Ground-state conditions on ⟨Z⟩ for the spin-1/2 anisotropic XY model in a field on a modulated square lattice, J = (0.6, 0.8, 1, 0.3), η = 0.25, h = 1.5

Spins 1/2 with Pauli matrices X, Y, Z sit on an infinite square lattice with a periodic pattern of couplings. Its 2D cell has eight sites (A1, A2, B1 to B4, C1, C2), and B4(1,0) is B4 shifted by (1,0) cells. Each cell's 16 bonds form four symmetry classes:
class 1, J₁ = 0.6: A1–B2, A1–B3, A2–B1, A2–B4 (making three-site paths)
class 2, J₂ = 0.8: A1–B1, A1–B4(1,0), A2–B2(−1,0), A2–B3 (making three-site paths)
class 3, J₃ = 1: B1–C2(0,1), B2–C1(1,−1), B3–C1(0,−1), B4–C2(−1,1) (making three-site paths)
class 4, J₄ = 0.3: B1–C1, B2–C2, B3–C2, B4–C1 (making three-site paths)
H = Σ J (XᵢXⱼ + η YᵢYⱼ) − h Σ Zᵢ counts each bond once, with η = 0.25 and h = 1.5. Bound m(C), the mean of ⟨Z⟩ over the C sites, from both sides, for every periodic state that has the least energy per site, e.

Bounds and ranges are rounded outwards (lower ends down, upper ends up). Widths and percentages come from the printed numbers.

Let x₁, x₂, x₃, x₄ be the means of ⟨XX⟩ over each class, y₁, y₂, y₃, y₄ those of ⟨YY⟩ over each class and m(A), m(B), m(C) those of ⟨Z⟩ over each letter's sites. Then e = 0.3 x₁ + 0.4 x₂ + 0.5 x₃ + 0.15 x₄ + 0.075 y₁ + 0.1 y₂ + 0.125 y₃ + 0.0375 y₄ − 0.375 m(A) − 0.75 m(B) − 0.375 m(C). A ground state is stationary, ⟨[H, O]⟩ = 0 for any local O. It is also stable, ⟨P†[H, P]⟩ ≥ 0, as no local operator P can lower its energy (Bratteli–Kishimoto–Robinson). Both conditions are linear in the state, so they survive averaging over symmetries.

Call C1 site 0 and its neighbours B3(0,1), B2(−1,1), B1, B4 sites 1 to 4. Then
  [H, X₀]/2i = −1.5 Y₀ − 0.25 Z₀Y₁ − 0.25 Z₀Y₂ − 0.075 Z₀Y₃ − 0.075 Z₀Y₄
  [H, Y₀]/2i = 1.5 X₀ + Z₀X₁ + Z₀X₂ + 0.3 Z₀X₃ + 0.3 Z₀X₄
For P = aX₀ + ibY₀, stability reads a²(1.5 m(C) − 0.5 y₃ − 0.15 y₄) + 2ab(−1.5) + b²(1.5 m(C) − 2x₃ − 0.6 x₄) ≥ 0 for all real a and b. In particular a = ±b gives 3m(C) − 0.5 y₃ − 0.15 y₄ − 2x₃ − 0.6 x₄ − 3 ≥ 0 and 3m(C) − 0.5 y₃ − 0.15 y₄ − 2x₃ − 0.6 x₄ + 3 ≥ 0.
Stationarity of Y₀X₁, with equivalent strings merged and A1(0,1) as site 5, A2(0,1) as site 6 and C2(0,1) as site 7, is
  m(C) − 0.25 m(B) + 1.5 x₃ − 1.5 y₃ − 0.15 ⟨Y₀Z₁Y₅⟩ − 0.2 ⟨Y₀Z₁Y₆⟩ − 0.075 ⟨Y₀Z₁Y₇⟩ + ⟨Z₀X₁X₂⟩ + 0.3 ⟨Z₀X₁X₃⟩ + 0.3 ⟨Z₀X₁X₄⟩ = 0.

Any state bounds e from above. These repeat a unit along the given cell vectors, perhaps with commuting or disjoint gates on top, so that interval arithmetic can evaluate them on the infinite lattice.
optimized unit | repeated by | e ≤
eight unentangled spins | (1,0) (0,1) | −1.7668
eight spins with 16 commuting gates exp(−iθSᶻSᶻ), one a bond, in local axes | (1,0) (0,1) | −1.7673
one 16-site cluster | (2,0) (0,1) | −1.7673
one 16-site cluster joined by three 4-site gates | (1,1) (1,−1) | −1.7674

The matrix ⟨P†Q⟩ over any list of operators is positive semidefinite in every state. A ground state averaged over symmetries keeps its energy, so entries can be equated under translations and 4 point operations, and many vanish or coincide by spin symmetries and time reversal. Optimizing over the remaining entries, or moments, is a semidefinite program, whose dual certificate is verified in interval arithmetic. Lists are centred on A1, B1 and C1, with 1 included, and reach is the sum of an operator's sites' distances from the centre, in bonds. This positivity uses X, Y, Z to reach 2 (39+39+39); H's own bond strings to reach 1 (8+8+8); other Pauli strings on bonds to reach 1 (28+28+28). Stability uses X, Y, Z to reach 1 (15+15+15); bond strings to reach 1 (36+36+36). The equations come from those short products O of two listed operators whose commutator needs no new moment. Each row minimizes and maximizes m(C), and also e where no trial energy is assumed.
row | constraints | moments | equations | m(C) | width, of the possible 2 | e | seconds for m(C)
1 | positivity, and e at most the unentangled state's | 523 | 0 | 0.501 to 0.707 | 10% | ≥ −1.7719 | 0.5
2 | positivity, and e at most the best trial state's | 523 | 0 | 0.508 to 0.702 | 9.7% | ≥ −1.7719 | 0.5
3 | positivity and stationarity, with no trial state | 523 | 26 | −1.000 to 1.000 | 100% | −1.7719 to 1.7719 | 0.4
4 | row 3, and stability for P on one site | 523 | 26 | 0.554 to 0.942 | 19% | −1.7719 to −1.5146 | 0.4
5 | row 3, and stability for sums of one-site operators | 523 | 26 | 0.562 to 0.930 | 18% | −1.7719 to −1.5680 | 0.3
6 | row 5, with bond strings in those sums | 1059 | 98 | 0.567 to 0.923 | 18% | −1.7718 to −1.5890 | 2
7 | row 6 without stationarity | 1059 | 0 | 0.553 to 0.938 | 19% | −1.7718 to −1.5827 | 1
8 | row 6, and e at most the best trial state's | 1059 | 98 | 0.577 to 0.629 | 2.6% | ≥ −1.7718 | 3
9 | row 8 with longer lists | 2737 | 98 | 0.578 to 0.607 | 1.5% | ≥ −1.7695 | 26

Row 9 takes products of spins two steps apart to reach 2 (126+126+126); three-spin products to reach 2 (162+162+162) for positivity. The trial energy alone (row 2) leaves a window of 0.194, stability and stationarity alone (row 6) leave 0.356, and together (row 8) they leave 0.052. With no wavefunction at all, the conditions prove e ≤ −1.5890, which is weaker than even the unentangled state.

The rows' certificates aren't printed. Row 9 gives the best lower bound on e, and a trial state the best upper one. So −1.7695 ≤ e ≤ −1.7674. Diagonalizing 16 sites with periods (1,1) (1,−1) gives an uncertified −1.7675.
The result is 0.578 ≤ m(C) ≤ 0.607, from row 9. The unentangled state has 0.570, which is ruled out, and the best trial state has 0.579. Row 8 also bounds other symmetry-averaged means:
mean | proved range
x₁ | −0.696 to −0.641
x₂ | −0.696 to −0.651
x₃ | −0.682 to −0.640
XX on A1–A2 (2 steps apart) | 0.639 to 0.703
XX on A1–C2 (2 steps apart) | 0.600 to 0.687
XX on A1–B4 (3 steps apart) | −0.705 to −0.601

At other fields, row 6 needs no trial state to give:
h | m(C) | e | width of e's range, relative to its lower end
0.5 | −0.221 to 0.892 | −1.4090 to −0.5593 | 60%
1 | 0.266 to 0.860 | −1.5459 to −1.1088 | 28%
2 | 0.785 to 0.955 | −2.1271 to −2.0703 | 2.7%
2.5 | 0.928 to 0.972 | −2.5753 to −2.5582 | 0.66%
3.5 | 0.982 to 0.987 | −3.5461 to −3.5429 | 0.090%